⁸Li in the p3/2–p1/2 shell model with a Gaussian force, spin 2

⁸Li is modelled as one proton and three neutrons outside an inert ⁴He core, in the finite basis of the orbits 0p3/2 and 0p1/2 at ε = 0 and 3 MeV. They interact only through the force v exp(−r₁₂²/(0.8 b)²), for oscillator orbitals of length b, with v = −48, −32, 16 and 80 MeV in triplet-even, singlet-even, triplet-odd and singlet-odd states. Bound E, the lowest of the 9 levels with spin I = 2.

Bounds are rounded outwards (lower ones down, upper ones up). Gaps come from the printed numbers.

Diagonal elements of the interaction V, in MeV:
p3/2–p3/2, J = 0…3: −2.29, −0.98, −0.37, −3.03
p3/2–p1/2, J = 1, 2: −3.31, −3.03 (T = 0) and 0.46, −1.19 (T = 1)
p1/2–p1/2, J = 0, 1: −0.91, −1.94
Between J = 0 pairs in p3/2, p1/2, V ≈ [−2.29, −1.95; −1.95, −0.91].

Average over all determinants of protons (p3/2)¹, neutrons (p3/2)³. Pair counts times means of the unrounded V, isospin 0 then 1, are 1.875·(−2.416) + 4.125·(−0.686) for p3/2–p3/2. With Σε = 0, this centroid, taken without regard to spin, is −7.36.

H is the sum over 6 pairs of V + (ε₁ + ε₂)/3, whose lowest eigenvalues, with their (J, T), are at least −4.871 (1, 0), −3.179 (0, 1), −3.034 (3, 0) and −2.034 (2, 0). So E ≥ 6·(−4.871) ≥ −29.23. By Yang's bound one pair state holds at most 4·10/(2·12) = 5/3 pairs, so filling the multiplets gives E ≥ 5·(−4.871) + 1·(−3.179) ≥ −27.54.

Minimizing ⟨H⟩ over two-body density matrices that obey necessary conditions gives a lower bound. Coupled to good angular momentum, the matrix has 15 entries, with ⟨I²⟩ = 6 (which fixes the spin only on average) and ⟨T²⟩ ≥ 2. D, Q and G require ⟨O†O⟩ ≥ 0 for O = aa, a†a† and a†a, and T1 and T2 require ⟨O†O + OO†⟩ ≥ 0 for a†a†a† and a†a†a, in blocks labelled by the rank and isospin of O. Where a row's optimum clearly violates a block not yet imposed, one is named. The last row gives up isospin averaging, to fix exactly Z = 1 valence proton.
conditions | blocks, largest size | E ≥ | gap | violated eigenvalue | time
D | 6, 3 | −16.38 | 190% | G(1, 0): −0.28 | 10 ms
DQ | 12, 3 | −16.38 | 190% | G(1, 0): −0.28 | 20 ms
DG | 14, 4 | −13.15 | 86% | T2(3/2, 1/2): −0.075 | 30 ms
DQG | 20, 4 | −13.15 | 86% | T2(3/2, 1/2): −0.075 | 30 ms
+T1 | 27, 5 | −13.01 | 82% | T2(3/2, 1/2): −0.11 | 40 ms
+T2 | 36, 17 | −12.77 | 74% | – | 70 ms
+sharp Z | 40, 33 | −10.64 | 5.5% | – | 0.2 s
From above, diagonalization (15 states, 10 ms) gives −10.47. So −10.64 ≤ E ≤ −10.47 MeV, with the lower bound from the +sharp Z row, whose own certificate isn't printed. Gaps to that upper bound are shares of 3.11 MeV, the trial state's gain below the centroid.

In the trial state, the DQG certificate's squares make up its gap of 2.68 MeV (G 59%, D 41%). Of its 8 G blocks, this matters most. Listed, from unrounded values, are the lowest eigenvalue at the DQ optimum, the MeV lost if the block is dropped, its squares' value in the trial state, and the main transitions in its leading square.
block | eigenvalue | loss | value | transitions
(1, 0) | −0.28 | 2.4 | 1.57 | 73% p1/2→p3/2, 11% p3/2→p3/2, 9% p3/2→p1/2

The orbits' occupations (uncertified), and the number of pairs in the fullest J = 0 isotriplet:
optimum | p3/2 | p1/2 | pairs
DQ | 3.30 | 0.70 | 2.70
DQG | 3.52 | 0.48 | 0.72
+T1 | 3.37 | 0.63 | 0.63
+T2 | 3.43 | 0.57 | 0.91
diagonalization | 3.59 | 0.41 | 0.84

With ⟨H⟩ ≤ −10.47 added, the last rung proves that the lowest state has, on average, 3.35 to 3.78 nucleons in p3/2 and 0.22 to 0.65 in p1/2. So p3/2 holds at least 0.22 fewer than the 4 of simple filling.